Masses 1, 2, 4 and 10 with charges 1, 2, 1 and 2 in a 3D trap, at coupling 0.2

In the 3D continuum (ħ = 1), with no exchange symmetry imposed,
H = p₁²/2 + p₂²/4 + p₃²/8 + p₄²/20 + r₁²/2 + r₂² + r₃²/2 + r₄² + 0.4/r₁₂ + 0.2/r₁₃ + 0.4/r₁₄ + 0.4/r₂₃ + 0.8/r₂₄ + 0.4/r₃₄.
Bound the lowest energy E.

Final and intermediate bounds are rounded outwards (lower ones down, upper ones up), with their coefficients rounded in the safe direction. Gaps come from the printed bounds.

1. No repulsion. Dropping the positive repulsion leaves independent oscillators, so E ≥ (3/2)(1 + 1 + 1/2 + √5/5) ≥ 4.420.

2. Tangents. By convexity in r², g/r ≥ 3g/(2d) − gr²/(2d³):
d = 1.7: 0.4/r₁₂ ≥ 0.3529 − 0.082r₁₂²/2
d = 1.7: 0.2/r₁₃ ≥ 0.1764 − 0.041r₁₃²/2
d = 1.5: 0.4/r₁₄ ≥ 0.4 − 0.119r₁₄²/2
d = 1.4: 0.4/r₂₃ ≥ 0.4285 − 0.146r₂₃²/2
d = 1.3: 0.8/r₂₄ ≥ 0.9230 − 0.365r₂₄²/2
d = 1.3: 0.4/r₃₄ ≥ 0.4615 − 0.183r₃₄²/2
The potential is then at least 2.7423 + Σ Kᵢⱼrᵢ·rⱼ/2, with K = [0.758, 0.082, 0.041, 0.119; 0.082, 1.407, 0.146, 0.365; 0.041, 0.146, 0.63, 0.183; 0.119, 0.365, 0.183, 1.333].

3. A sum of squares. For symmetric B and the mass matrix M, Σ ‖(∇ⱼ + (Br)ⱼ)ψ‖²/(2mⱼ) ≥ 0 says that the kinetic energy plus r·BM⁻¹Br/2 is at least (3/2)Σ Bᵢᵢ/mᵢ. B = [0.86, 0.05, 0.03, 0.09; 0.05, 1.66, 0.11, 0.3; 0.03, 0.11, 1.56, 0.22; 0.09, 0.3, 0.22, 3.55] leaves
K − BM⁻¹B = [0.016115, −0.006025, −0.00123, 0.0005; −0.006025, 0.014675, 0.0037, −0.00105; −0.00123, 0.0037, 0.00981, −0.0001; 0.0005, −0.00105, −0.0001, 0.00755],
which is diagonally dominant, hence nonnegative. Dropping it, E ≥ 2.7423 + (3/2)(0.86 + 1.66/2 + 1.56/4 + 3.55/10) ≥ 6.394.

4. A Gaussian trial state. In exp(−r·Cr/20), ⟨pᵢ²⟩ = 0.15Cᵢᵢ, and each Cartesian component has the covariance 5C⁻¹. A component of rᵢⱼ has the variance σ² = 5(C⁻¹ᵢᵢ + C⁻¹ⱼⱼ − 2C⁻¹ᵢⱼ), and ⟨1/rᵢⱼ⟩ = √(2/π)/σ. Take C = [8, 1, 0, 1; 1, 16, 1, 4; 0, 1, 14, 3; 1, 4, 3, 32], whose leading minors are 8, 127, 1770, 53780, with C⁻¹ = [6792, −386, 64, −170; −386, 3498, −162, −410; 64, −162, 3928, −350; −170, −410, −350, 1770]/53780.
Kinetic energy: 0.075(8 + 16/2 + 14/4 + 32/10) = 1.7025
Trap: (15/2)(6792 + 2·3498 + 3928 + 2·1770)/53780 ≤ 2.9643
Repulsion: √(21512/π)·(0.4/√11062 + 0.2/√10592 + 0.4/√8902 + 0.4/√7750 + 0.8/√6088 + 0.4/√6398) ≤ 2.4646
So E ≤ 1.7025 + 2.9643 + 2.4646 ≤ 7.132.

Result: 6.394 ≤ E ≤ 7.132. The gap is 27.2% of the trial energy's rise above step 1, 2.712.

Second case. With no exchange symmetry imposed,
H = p₁²/2 + p₂²/4 + p₃²/8 + p₄²/20 + r₁²/2 + r₂² + r₃²/2 + r₄² + 1/r₁₂ + 0.5/r₁₃ + 1/r₁₄ + 1/r₂₃ + 2/r₂₄ + 1/r₃₄.

1. No repulsion. As in the last case.

2. Tangents. By convexity in r², g/r ≥ 3g/(2d) − gr²/(2d³):
d = 1.9: 1/r₁₂ ≥ 0.7894 − 0.146r₁₂²/2
d = 2: 0.5/r₁₃ ≥ 0.375 − 0.063r₁₃²/2
d = 1.7: 1/r₁₄ ≥ 0.8823 − 0.204r₁₄²/2
d = 1.6: 1/r₂₃ ≥ 0.9375 − 0.245r₂₃²/2
d = 1.5: 2/r₂₄ ≥ 2 − 0.593r₂₄²/2
d = 1.5: 1/r₃₄ ≥ 1 − 0.297r₃₄²/2
The potential is then at least 5.9842 + Σ Kᵢⱼrᵢ·rⱼ/2, with K = [0.587, 0.146, 0.063, 0.204; 0.146, 1.016, 0.245, 0.593; 0.063, 0.245, 0.395, 0.297; 0.204, 0.593, 0.297, 0.906].

3. A sum of squares. B = [0.75, 0.09, 0.04, 0.17; 0.09, 1.38, 0.22, 0.59; 0.04, 0.22, 1.17, 0.41; 0.17, 0.59, 0.41, 2.55] leaves
K − BM⁻¹B = [0.01716, 0.00417, 0.00443, 0.0025; 0.00417, 0.00879, 0.00106, −0.0024; 0.00443, 0.00106, 0.010165, 0.000825; 0.0025, −0.0024, 0.000825, 0.010775],
which is diagonally dominant, hence nonnegative. Dropping it, E ≥ 5.9842 + (3/2)(0.75 + 1.38/2 + 1.17/4 + 2.55/10) ≥ 8.965.

4. A Gaussian trial state. Take C = [7, 1, 1, 2; 1, 13, 2, 6; 1, 2, 11, 4; 2, 6, 4, 24], whose leading minors are 7, 90, 953, 19156, with C⁻¹ = [2828, −108, −172, −180; −108, 1684, −156, −386; −172, −156, 1880, −260; −180, −386, −260, 953]/19156.
Kinetic energy: 0.075(7 + 13/2 + 11/4 + 24/10) ≤ 1.3988
Trap: (15/2)(2828 + 2·1684 + 1880 + 2·953)/19156 ≤ 3.9082
Repulsion: √(7662.4/π)·(1/√4728 + 0.5/√5052 + 1/√4141 + 1/√3876 + 2/√3409 + 1/√3353) ≤ 5.1710
So E ≤ 1.3988 + 3.9082 + 5.1710 = 10.478.

Result: 8.965 ≤ E ≤ 10.478. The gap is 25.0% of the trial energy's rise above step 1, 6.058.

Third case. With no exchange symmetry imposed,
H = p₁²/2 + p₂²/4 + p₃²/8 + p₄²/20 + r₁²/2 + r₂² + r₃²/2 + r₄² + 2/r₁₂ + 1/r₁₃ + 2/r₁₄ + 2/r₂₃ + 4/r₂₄ + 2/r₃₄.

1. No repulsion. Dropping the positive repulsion leaves independent oscillators, so E ≥ (3/2)(1 + 1 + 1/2 + √5/5) ≥ 4.42.

2. Tangents. By convexity in r², g/r ≥ 3g/(2d) − gr²/(2d³):
d = 2: 2/r₁₂ ≥ 1.5 − 0.25r₁₂²/2
d = 2: 1/r₁₃ ≥ 0.75 − 0.125r₁₃²/2
d = 2: 2/r₁₄ ≥ 1.5 − 0.25r₁₄²/2
d = 2: 2/r₂₃ ≥ 1.5 − 0.25r₂₃²/2
d = 1.84: 4/r₂₄ ≥ 3.260 − 0.643r₂₄²/2
d = 2: 2/r₃₄ ≥ 1.5 − 0.25r₃₄²/2
The potential is then at least 10.01 + Σ Kᵢⱼrᵢ·rⱼ/2, with K = [0.375, 0.25, 0.125, 0.25; 0.25, 0.857, 0.25, 0.643; 0.125, 0.25, 0.375, 0.25; 0.25, 0.643, 0.25, 0.857].

3. A sum of squares. B = [0.58, 0.19, 0.11, 0.22; 0.19, 1.22, 0.23, 0.69; 0.11, 0.23, 1.13, 0.28; 0.22, 0.69, 0.28, 2.33] leaves
K − BM⁻¹B = [0.012685, 0.002395, 0.002115, −0.00211; 0.002395, 0.015865, 0.004505, 0.00343; 0.002115, 0.004505, 0.009385, 0.00211; −0.00211, 0.00343, 0.00211, 0.00806],
which is diagonally dominant, hence nonnegative. Dropping it, E ≥ 10.01 + (3/2)(0.58 + 1.22/2 + 1.13/4 + 2.33/10) ≥ 12.56.

4. A Gaussian trial state. Take C = [6, 2, 1, 3; 2, 12, 3, 7; 1, 3, 8, 5; 3, 7, 5, 18], whose leading minors are 6, 68, 490, 5880, with C⁻¹ = [1084, −96, −12, −140; −96, 654, −102, −210; −12, −102, 906, −210; −140, −210, −210, 490]/5880.
Kinetic energy: 0.075(6 + 12/2 + 8/4 + 18/10) = 1.185
Trap: (15/2)(1084 + 2·654 + 906 + 2·490)/5880 ≤ 5.457
Repulsion: √(2352/π)·(2/√1930 + 1/√2014 + 2/√1854 + 2/√1764 + 4/√1564 + 2/√1816) ≤ 8.481
So E ≤ 1.185 + 5.457 + 8.481 ≤ 15.13.

Result: 12.56 ≤ E ≤ 15.13. The gap is 24.0% of the trial energy's rise above step 1, 10.71.